Five strictly correlated electrons in a row of three model atoms

On a continuous line, the density ρ is a sum of normalized peaks, with weights 1 for exp(−|x|), 2 for exp(−3|x − 6|) and 2 for exp(−2|x − 10|). Pairs at distance d repel with w = 1/d. V is the least mean repulsion of any plan, a joint distribution of the five positions with density ρ.

Bounds on the repulsion are rounded outwards (lower ones down, upper ones up), but the terms of a sum to the nearest. Gaps come from the printed numbers.

Let N(x) be the mean number to the left of x. For falling, convex w, Seidl's plan is optimal (Colombo, De Pascale and Di Marino): draw t uniformly from (0, 1), and put the electrons where N(x) = t, t + 1, t + 2, t + 3 and t + 4. It keeps the count in every interval as steady as whole numbers allow. Here the electrons' territories meet at x = 4.33, 6.00, 7.61 and 10.00.

To bound its energy, cut t into K equal slices. Since w is convex, a pair's mean repulsion in a slice is at least w at its mean distance (Jensen), and at most the chord of w there, drawn across all distances that the positions' ranges allow (w at the least, if they are unbounded). For K = 5, with the chords from unrounded positions:
t | ranges of the positions | mean positions | repulsion ≥ | ≤
0 to 0.2 | −∞ to −0.92, 4.33 to 5.47, 6.00 to 6.07, 7.61 to 9.20, 10.00 to 10.11 | −1.916, 5.163, 6.036, 8.730, 10.054 | 0.1413 + 0.1258 + 0.0939 + 0.0835 + 1.1455 + 0.2803 + 0.2045 + 0.3712 + 0.2489 + 0.7553 ≥ 3.45 | 4.25
0.2 to 0.4 | −0.92 to −0.22, 5.47 to 5.70, 6.07 to 6.17, 9.20 to 9.54, 10.11 to 10.26 | −0.530, 5.594, 6.120, 9.389, 10.180 | 0.163 + 0.150 + 0.101 + 0.093 + 1.901 + 0.264 + 0.218 + 0.306 + 0.246 + 1.264 ≥ 4.70 | 5.03
0.4 to 0.6 | −0.22 to 0.22, 5.70 to 5.83, 6.17 to 6.31, 9.54 to 9.74, 10.26 to 10.46 | 0.000, 5.768, 6.234, 9.650, 10.350 | 0.173 + 0.160 + 0.104 + 0.097 + 2.146 + 0.258 + 0.218 + 0.293 + 0.243 + 1.429 ≥ 5.12 | 5.44
0.6 to 0.8 | 0.22 to 0.92, 5.83 to 5.93, 6.31 to 6.54, 9.74 to 9.89, 10.46 to 10.80 | 0.53, 5.88, 6.41, 9.82, 10.61 | 0.187 + 0.170 + 0.108 + 0.099 + 1.887 + 0.254 + 0.211 + 0.293 + 0.238 + 1.266 ≥ 4.71 | 5.04
0.8 to 1 | 0.92 to 4.33, 5.93 to 6.00, 6.54 to 7.61, 9.89 to 10.00, 10.80 to ∞ | 1.87, 5.96, 6.84, 9.95, 11.30 | 0.244 + 0.201 + 0.124 + 0.106 + 1.136 + 0.251 + 0.187 + 0.322 + 0.224 + 0.741 ≥ 3.53 | 4.71

Averaging over the slices, with the last upper bound standing for V in gap/V:
K | V ≥ | V ≤ | gap/V | time
1 | 4.09 | no bound | – | 0.01 s
2 | 4.10 | 7.84 | 85% | 0.02 s
5 | 4.302 | 4.894 | 14% | 0.03 s
20 | 4.367 | 4.418 | 1.2% | 0.1 s
100 | 4.3745 | 4.3778 | 0.075% | 0.6 s
500 | 4.374956 | 4.375233 | 0.0063% | 3 s

The dual certificate is the Kantorovich potential u, whose slope at x is the leftward force from the other electrons when one is at x. With u(−∞) = 0, uncertified and from unrounded positions:
x | ρ | N(x) | the others | u′ | u
−3 | 0.025 | 0.025 | 4.8, 6.0, 8.2, 10.0 | 0.04 | 0.42
−2 | 0.068 | 0.068 | 5.1, 6.0, 8.7, 10.0 | 0.05 | 0.46
−1 | 0.18 | 0.184 | 5.4, 6.1, 9.2, 10.1 | 0.06 | 0.52
0 | 0.50 | 0.500 | 5.8, 6.2, 9.7, 10.3 | 0.08 | 0.59
1 | 0.18 | 0.816 | 5.9, 6.6, 9.9, 10.8 | 0.10 | 0.67
2 | 0.068 | 0.932 | 6.0, 6.9, 10.0, 11.3 | 0.13 | 0.79
3 | 0.025 | 0.975 | 6.0, 7.2, 10.0, 11.8 | 0.20 | 0.95
4 | 0.017 | 0.993 | 6.0, 7.5, 10.0, 12.5 | 0.38 | 1.22
5 | 0.15 | 1.046 | −2.4, 6.0, 8.5, 10.0 | 1.07 | 1.83
6 | 3.0 | 1.999 | 4.3, 7.6, 10.0, 13.5 | 0.14 | 4.60
7 | 0.15 | 2.952 | 2.3, 6.0, 10.0, 11.5 | −0.85 | 2.04
8 | 0.044 | 3.016 | −3.5, 4.7, 6.0, 10.0 | −0.10 | 1.66
9 | 0.27 | 3.135 | −1.3, 5.3, 6.0, 10.1 | 0.67 | 1.87
10 | 2.0 | 4.000 | 4.3, 6.0, 7.6, 15.2 | −0.23 | 3.17
11 | 0.27 | 4.865 | 1.3, 6.0, 6.7, 9.9 | −0.97 | 1.58
12 | 0.037 | 4.982 | 3.3, 6.0, 7.3, 10.0 | −0.33 | 1.02

Moving the peaks, with their shapes fixed (K = 200):
centres | V ≥ | V ≤
0, 3, 5 | 6.2994 | 6.3007
0, 4.5, 7.5 | 4.9755 | 4.9767
0, 9, 15 | 3.8214 | 3.8229
0, 12, 20 | 3.5572 | 3.5590